Ising model on the checkerboard lattice, with J₁, J₂, J₂′, J₃, J₅ and h

The infinite checkerboard lattice consists of the integer points (x, y) with x + y odd, with metric R² = x² + y². Only symmetries that also keep the grid of points with x and y both even count. Each site has a spin σ = ±1, and H = Σ J σᵢσⱼ − Σ h σᵢ, counting each pair once, with couplings labelled by symmetry class.

class | R² | example | pairs per site
1 | 2 | (1,0) to (0,1) | 2
2 | 4 | (−1,0) to (1,0) | 1
2′ | 4 | (0,1) to (2,1) | 1
3 | 8 | (−1,0) to (1,2) | 2
5 | 16 | (−3,0) to (1,0) | 1

Bound the ground-state energy per site, E₀, for (J₁, J₂, J₂′, J₃, J₅, h) = (10, 1, 6, 1, 1, 49), (20, 11, −4, 2, 7, 88), (20, 18, 19, 8, −3, 87) and (4, 2, 2, 1, −1, 18).

With spatial averages M = ⟨σ⟩ and C = ⟨σᵢσⱼ⟩, the energy per site is E = 2J₁C₁ + J₂C₂ + J₂′C₂′ + 2J₃C₃ + J₅C₅ − hM. An inequality that holds in every state of a small cluster can be averaged over all the cluster's symmetry images. That makes it a linear constraint on these moments in any configuration, periodic or not. Below, a, b, c, … are the values on a cluster's sites, in order, and brackets give the classes of their pairs. Each step adds a constraint that the last optimum violates, and minimizes E again. The steps were picked from a wider search, with the final certificate known.

For (10, 1, 6, 1, 1, 49), E = −49M + 20C₁ + C₂ + 6C₂′ + 2C₃ + C₅. Term by term, E ≥ −79 at the moments (M, C₁, C₂, C₂′, C₃, C₅) = (1, −1, −1, −1, −1, −1).
On the pair a (1,0), b (0,1) [in class 1], L₁ = ⟨(1−a)(1−b)⟩ = 1 − 2M + C₁ ≥ 0. It was −2 at the last optimum; now linear programming gives E ≥ −39 at (1, 1, −1, −1, −1, −1).
On (0,1), (2,1) [in class 2′], L₂ = ⟨(1−a)(1−b)⟩ = 1 − 2M + C₂′ ≥ 0. It was −2; now E ≥ −30 at (0, −1, −1, −1, −1, −1).
On the straight row a (0,−1), b (1,0), c (2,1) [ab, bc in class 1; ac in 3], ⟨(a+b+c)²⟩ = 3 + 4C₁ + 2C₃ ≥ 1, as the sum is odd, so L₃ = 1 + 2C₁ + C₃ ≥ 0. It was −2; now E ≥ −57/2 at (1/2, 0, −1, 0, −1, −1).
On (−3,0), (1,0) [in class 5], L₄ = ⟨(1−a)(1−b)⟩ = 1 − 2M + C₅ ≥ 0. It was −1; now E ≥ −55/2 at (1/2, 0, −1, 0, −1, 0).
On (−1,0), (1,0) [in class 2], L₅ = ⟨(1−a)(1−b)⟩ = 1 − 2M + C₂ ≥ 0. It was −1; now E ≥ −53/2 at (1/2, 0, 0, 0, −1, 0).
On (−1,0), (1,2) [in class 3], L₆ = ⟨(1−a)(1−b)⟩ = 1 − 2M + C₃ ≥ 0. It was −1; now E ≥ −79/3 at (1/3, −1/3, −1/3, −1/3, −1/3, −1/3).
On the square a (1,0), b (0,1), c (2,1), d (1,2) [ab, ac, bd, cd in 1; ad, bc in 2′], ⟨(a+b+c+d−1)²⟩ = 5 − 8M + 8C₁ + 4C₂′ ≥ 1, so L₇ = 1 − 2M + 2C₁ + C₂′ ≥ 0. It was −2/3; now E ≥ −49/2 at (1/2, 0, 0, 0, 0, 0).
On the centred square a (0,−1), b (2,−1), c (1,0), d (0,1), e (2,1) [ac, bc, cd, ce in 1; ad, be in 2; ab, de in 2′; ae, bd in 3], ⟨(a+b+c+d+e−2)²⟩ = 9 − 20M + 8C₁ + 4C₂ + 4C₂′ + 4C₃ ≥ 1, so L₈ = 2 − 5M + 2C₁ + C₂ + C₂′ + C₃ ≥ 0. It was −1/2; now E ≥ −24 at (1/2, 0, 1/2, 0, 0, 0).
The certificate is E + 24 = 15L₁ + (7/2)L₂ + L₄ + L₆ + (3/2)L₇ + L₈, in which no term is negative. From above, a search of periodic cells suggests σ = −1 only at (0,−1), (3,0), (0,1), (1,4), with periods (4,4), (4,−4) (16-site 2√2×2√2 cell). Per cell 16 of 32, 4 of 16, 8 of 16, 16 of 32 and 8 of 16 pairs are antiparallel, which matches the optimum, so E₀ = −24.
Relative to the ordering energy (a uniformly random configuration’s energy minus this one’s), 24, the gap went 229%, 63%, 25%, 19%, 15%, 10%, 9.7%, 2.1%, 0, and dropping one constraint reopens it to 63% (L₁), 29% (L₂), 4.2% (L₄), 2.1% (L₆), 4.2% (L₇) or 2.1% (L₈). For general couplings the multipliers are (h − J₂ − 2J₂′ − 4J₃ − 2J₅)/2 on L₁, (2J₂′ + h − 4J₁ − J₂ − 4J₃ − 2J₅)/4 on L₂, J₅ on L₄, 2J₃ − J₂ on L₆, (4J₁ − 3J₂ + 2J₂′ + 4J₃ + 2J₅ − h)/4 on L₇ and J₂ on L₈. Varying h alone, the proof holds for 35 ≤ h ≤ 55. Above 55 the structure is beaten by σ = −1 only where 2x − y ≡ 0 mod 5 (10-site √5×√5 cell), with moments (3/5, 1/5, 1/5, 1/5, 1/5, 1/5).

For (20, 11, −4, 2, 7, 88), E = −88M + 40C₁ + 11C₂ − 4C₂′ + 4C₃ + 7C₅. With L₁ to L₈, E ≥ −58 at (0, −1, −1, 1, 1, −1).
On (−1,0), (1,0), (3,0) [ab, bc in 2; ac in 5], (a+b+c)² ≥ 1 gives L₉ = 1 + 2C₂ + C₅ ≥ 0. It was −2; now E ≥ −54 at (1/3, −1/3, −1/3, 1, −1/3, −1/3).
On the square a (0,−1), b (−1,0), c (1,0), d (0,1) [ab, ac, bd, cd in 1; ad, bc in 2], ⟨(a+b+c+d−1)²⟩ = 5 − 8M + 8C₁ + 4C₂ ≥ 1, so L₁₀ = 1 − 2M + 2C₁ + C₂ ≥ 0. It was −2/3; now E ≥ −48 at (1/2, 0, 0, 1, 0, 0).
On a (0,−1), b (−1,0), c (1,0), d (3,0), e (0,1), f (2,1), add these lines, whose means follow the arrows:
  −2(a + b + c + d + f) → −10M
  2df + ab + ac + be + cf → 6C₁
  bc + cd → 2C₂
  −2ef → −2C₂′
  af → C₃
  bd → C₅
  ad − de → 0, in a further class 4, with R² = 10
Over 2⁶ states the least sum is −6, so L₁₁ = 6 − 10M + 6C₁ + 2C₂ − 2C₂′ + C₃ + C₅ ≥ 0. It was −1; now E ≥ −46 at (1/2, 0, 0, 1/2, 0, 0).
The certificate is E + 46 = 20L₁ + 5L₄ + 3L₅ + 2L₆ + 4L₁₀ + 2L₁₁. Take σ = −1 only at (3,0), (−2,1), (0,1), (3,2), with periods (4,4), (4,−4) (16-site 2√2×2√2 cell). Per cell 16 of 32, 8 of 16, 4 of 16, 16 of 32 and 8 of 16 pairs are antiparallel, which matches the optimum, so E₀ = −46.
Relative to the ordering energy, 46, the gap went 26%, 17%, 4.3%, 0, and dropping one constraint reopens it to 23% (L₁), 9.9% (L₄), 13% (L₅), 1.3% (L₁₀) or 4.3% (L₁₁). Dropping just L₆ costs nothing. For general couplings the multipliers are (J₂′ + h − 2J₂ − 4J₃ − 2J₅)/2 on L₁, (J₂′ + 2J₅)/2 on L₄, (2J₂ + h − 4J₁ − J₂′ − 4J₃ − 2J₅)/4 on L₅, (J₂′ + 4J₃)/2 on L₆, (4J₁ + 2J₂ + 5J₂′ + 4J₃ + 2J₅ − h)/4 on L₁₀ and −J₂′/2 on L₁₁. Varying J₂′ alone, the proof holds for −36/5 ≤ J₂′ ≤ 0. Below −36/5 the structure is beaten by σ = −1 only at (0,1), (2,1), (4,1), (−1,4), with periods (6,0), (0,6) (18-site 3×3 cell), with moments (5/9, 1/9, 1/9, 7/9, 1/9, 1/9).

For (20, 18, 19, 8, −3, 87), E = −87M + 40C₁ + 18C₂ + 19C₂′ + 16C₃ − 3C₅. With L₁ to L₁₁, E ≥ −201/5 at (−1/5, −1/5, −1, −1, −3/5, 1).
On the square a (−1,0), b (1,0), c (−1,2), d (1,2) [ab, cd in 2; ac, bd in 2′; ad, bc in 3], ⟨(a+b+c+d−1)²⟩ = 5 − 8M + 4C₂ + 4C₂′ + 4C₃ ≥ 1, so L₁₂ = 1 − 2M + C₂ + C₂′ + C₃ ≥ 0. It was −6/5; now E ≥ −39 at (1/3, 0, −1/3, −1/3, 1/3, 1).
On a (0,−1), b (2,−1), c (−1,0), d (1,0), e (3,0), f (0,1), g (2,1), k (−1,2), l (1,2), m (3,2), add:
  −2(c + e + k + m) − 4(a + b + d + f + g + l) → −32M
  2(ac + be + cf + eg) + ad + bd + df + dg + fk + fl + gl + gm → 16C₁
  2(af + bg) + cd + de + kl + lm → 8C₂
  2dl + ab + ck + em + fg → 6C₂′
  ag + bf + cl + dk + dm + el → 6C₃
  −km − 3ce → −4C₅
  ak + al + bl + bm − (ae + bc + cg + ef) → 0, in class 4
Over 2¹⁰ states the least sum is −16, so L₁₃ = 8 − 16M + 8C₁ + 4C₂ + 3C₂′ + 3C₃ − 2C₅ ≥ 0. It was −2/3; now E ≥ −38 at (1/3, 0, −1/3, −1/3, 1/3, 2/3).
The certificate is E + 38 = (1/2)L₅ + 3L₇ + 11L₈ + (1/2)L₁₂ + (3/2)L₁₃. Take σ = −1 only where 3x + y ≡ 1, 5 mod 12 (12-site cell). Per cell 12 of 24, 8 of 12, 8 of 12, 8 of 24 and 2 of 12 pairs are antiparallel, which matches the optimum, so E₀ = −38.
Relative to the ordering energy, 38, the gap went 5.8%, 2.6%, 0, and dropping one constraint reopens it to 6.8% (L₇), 14% (L₈), 1.1% (L₁₂) or 2.6% (L₁₃). Dropping just L₅ costs nothing. The simpler choice of σ = −1 only where y ≡ 0 mod 3 (6-site cell) has moments (1/3, −1/3, 1/3, 1/3, −1/3, 1/3), so the certificate's nonzero terms are L₅ = 2/3, L₁₂ = 2/3 and L₁₃ = 2/3, and it lies (1/2)·(2/3) + (1/2)·(2/3) + (3/2)·(2/3) = 5/3 above the lower bound.

For (4, 2, 2, 1, −1, 18), E = −18M + 8C₁ + 2C₂ + 2C₂′ + 2C₃ − C₅. With L₁ to L₁₃, E ≥ −9 at (3/5, 1/5, 1/5, 1/5, 1/5, 1).
On a cluster of 10 sites, optimized weights (not listed), checked on all 2¹⁰ states, give L₁₄ = 47 − 102M + 43C₁ + 12C₂ + 10C₂′ + 12C₃ − 6C₅ ≥ 0. It was −24/5; now E ≥ −25/3 at (1/2, 0, 0, 0, 1/2, 1/3).
The certificate is E + 25/3 = (1/6)L₁ + (1/3)L₇ + (1/6)L₁₄. Take σ = −1 only where y ≡ 0 mod 3 (6-site cell). Per cell 8 of 12, 2 of 6, 2 of 6, 8 of 12 and 2 of 6 pairs are antiparallel, and the moments are (1/3, −1/3, 1/3, 1/3, −1/3, 1/3), so E₀ = −25/3.
Relative to the ordering energy, 25/3, the gap went 8.0%, 0, and dropping one constraint reopens it to 1.1% (L₁), 4.3% (L₇) or 8.0% (L₁₄). The simpler choice of σ = −1 only at (1,0), with periods (2,2), (2,−2) (4-site √2×√2 cell) has moments (1/2, 0, 0, 0, 1, 1), so the certificate's nonzero term is L₁₄ = 2, and it lies (1/6)·2 = 1/3 above the lower bound.

The searches whose results were kept took 2 s.